The scattering length of the finite-range potential r⁴(1 − r³) in the s wave, bounded by its Born series

In the continuum in three dimensions, H = −∇² + g v(r) (ħ = 1, mass ½), with v(r) = r⁴(1 − r³) for r < 1 and v = 0 beyond. At zero energy and ℓ = 0 the radial function R approaches 1 − a/r. How tightly do N Born terms confine a at g = −11.9 and g = 500, and what changes with ℓ = 1?

Bounds are rounded outwards (lower ones down, upper ones up), as is the limit on the eigenvalues x, but coefficients in formulas go to the nearest. Percentages, except shares of μ, come from the printed numbers.

Expand R = Σ(−g)ⁿfₙ from the free solution f₀ = 1. Later orders are bounded and solve −fₙ₊₁″ − 2fₙ₊₁′/r = v fₙ with fₙ₊₁′(1) = −fₙ₊₁(1). Then a = m₀g − m₁g² + m₂g³ − …, with mₙ = fₙ₊₁(1).

v f₀ = r⁴ − r⁷
f₁ = 1/18 − r⁶/42 + r⁹/90
m₀ = 3/70 ≈ 0.04285714
v f₁ = r⁴/18 − r⁷/18 − r¹⁰/42 + 11r¹³/315 − r¹⁶/90
f₂ = 319/113400 − r⁶/756 + r⁹/1620 + r¹²/6552 − 11r¹⁵/75600 + r¹⁸/30780
m₁ = 297/138320 ≈ 0.002147195
m₂ = 71901/665665000, m₃ ≈ 5.434608×10⁻⁶, m₄ ≈ 2.734396×10⁻⁷, m₅ ≈ 1.375798×10⁻⁸, m₆ ≈ 6.922262×10⁻¹⁰

These are moments of a positive measure μ on the eigenvalues x of the Birman–Schwinger kernel K = √v (−∇²)⁻¹ √v, and a = ∫ g dμ/(1 + gx). Here Tr K = 1/18 ≈ 0.055556, which exceeds each x, so 0 < x < 1/18. For g > −18, Jensen's inequality for dμ shows that (3g/70)/(1 + 99g/1976) is below a for repulsion and above it for attraction. For x dμ it gives a ≤ 3g/70 − (297g²/138320)/(1 + 5326g/105875). For (1 − 18x)dμ, whose mean is (m₁ − 18m₂)/(m₀ − 18m₁) = 90063/1867250, it gives a ≥ 0.0319228g/(1 + 90063g/1867250) + 0.0109344g/(1 + g/18). With m₀m₂ − m₁² ≈ 1.8716×10⁻⁸, m₀m₃ − m₁m₂ ≈ 9.8510×10⁻¹⁰ and m₁m₃ − m₂² ≈ 2.1831×10⁻¹², the two-point Gauss rule sharpens the first formula to (3g/70 + 0.000108492g²)/(1 + 0.0526327g + 0.000116640g²). Decimals are shown rounded, while these formulas, the Born sums and the bounds use unrounded ones. The tables use such rules for N moments, fixing nodes at the ends of the range as needed (Radau, Lobatto), and gaps are relative to a as found by direct integration.

At g = −11.9 the sector has no bound state, since 11.9 < 18:
N | Born sum | lower | upper | gap
1 | −0.5100 | −1.51 | −0.51 | 79%
2 | −0.8141 | −1.41 | −1.2630 | 12%
3 | −0.9961 | −1.2757 | −1.26755 | 0.64%
4 | −1.105 | −1.26793 | −1.26768637 | 0.019%
Direct integration (uncertified) gives −1.26768676, so the four-term sum misses by 13% and the Gauss rule by 0.000031%.

At g = 500 the series diverges, its radius being below m₀/m₁ ≈ 19.96:
N | Born sum | lower | upper | gap
1 | 21.43 | 0.744 | 21.5 | 2410%
2 | −515.4 | 0.822 | 2.78 | 227%
3 | 12990 | 0.825 | 0.903 | 9.1%
4 | −326700 | 0.8596 | 0.900 | 4.7%
5 | 8218000 | 0.8597 | 0.86195 | 0.26%
6 | −2.068×10⁸ | 0.861386 | 0.86193 | 0.063%
7 | 5.201×10⁹ | 0.861387 | 0.8614180 | 0.0036%
Direct integration (uncertified) gives 0.8614139, so the upper bound has 96% of the slack at N = 4. The hard sphere's a ≤ 1 beats the upper bound up to N = 2.

With ℓ = 1, R approaches r − a/r², R/r = Σ(−g)ⁿfₙ, f₀ = 1 and −fₙ₊₁″ − 4fₙ₊₁′/r = v fₙ with fₙ₊₁′(1) = −3fₙ₊₁(1):
v f₀ = r⁴ − r⁷
f₁ = 1/54 − r⁶/54 + r⁹/108
m₀ = 1/108 ≈ 0.009259259
v f₁ = r⁴/54 − r⁷/54 − r¹⁰/54 + r¹³/36 − r¹⁶/108
f₂ = 1/3645 − r⁶/2916 + r⁹/5832 + r¹²/9720 − r¹⁵/9720 + r¹⁸/40824
m₁ = 13/102060 ≈ 0.0001273761
v f₂ = r⁴/3645 − r⁷/3645 − r¹⁰/2916 + r¹³/1944 − r¹⁶/14580 − r¹⁹/4860 + 13r²²/102060 − r²⁵/40824
f₃ = 37/9447840 − r⁶/196830 + r⁹/393660 + r¹²/524880 − r¹⁵/524880 + r¹⁸/5511240 + r²¹/2449440 − 13r²⁴/66134880 + r²⁷/33067440
m₂ = 17/9447840 ≈ 1.799353×10⁻⁶
m₃ = 9301/364781102400
Now Tr K = 1/54 ≈ 0.018519, so 0 < x < 1/54. For g > −54, (9g/1190)/(1 + 37g/2916) + (109g/64260)/(1 + g/54) ≤ a ≤ g/108 − (13g²/102060)/(1 + 119g/8424). At g = −11.9 that is −0.131898 ≤ a ≤ −0.1318678, around the integrated −0.1318701770, a gap of 0.023% instead of 0.64%. The Gauss rule (g/108 + 0.0000190101g²)/(1 + 13307g/841698 + 0.0000231579g²) gives a ≤ −0.1318701701. Numerically, the largest x is 1/70.54 instead of 1/19.87, and its share of μ 97% instead of 99.6%.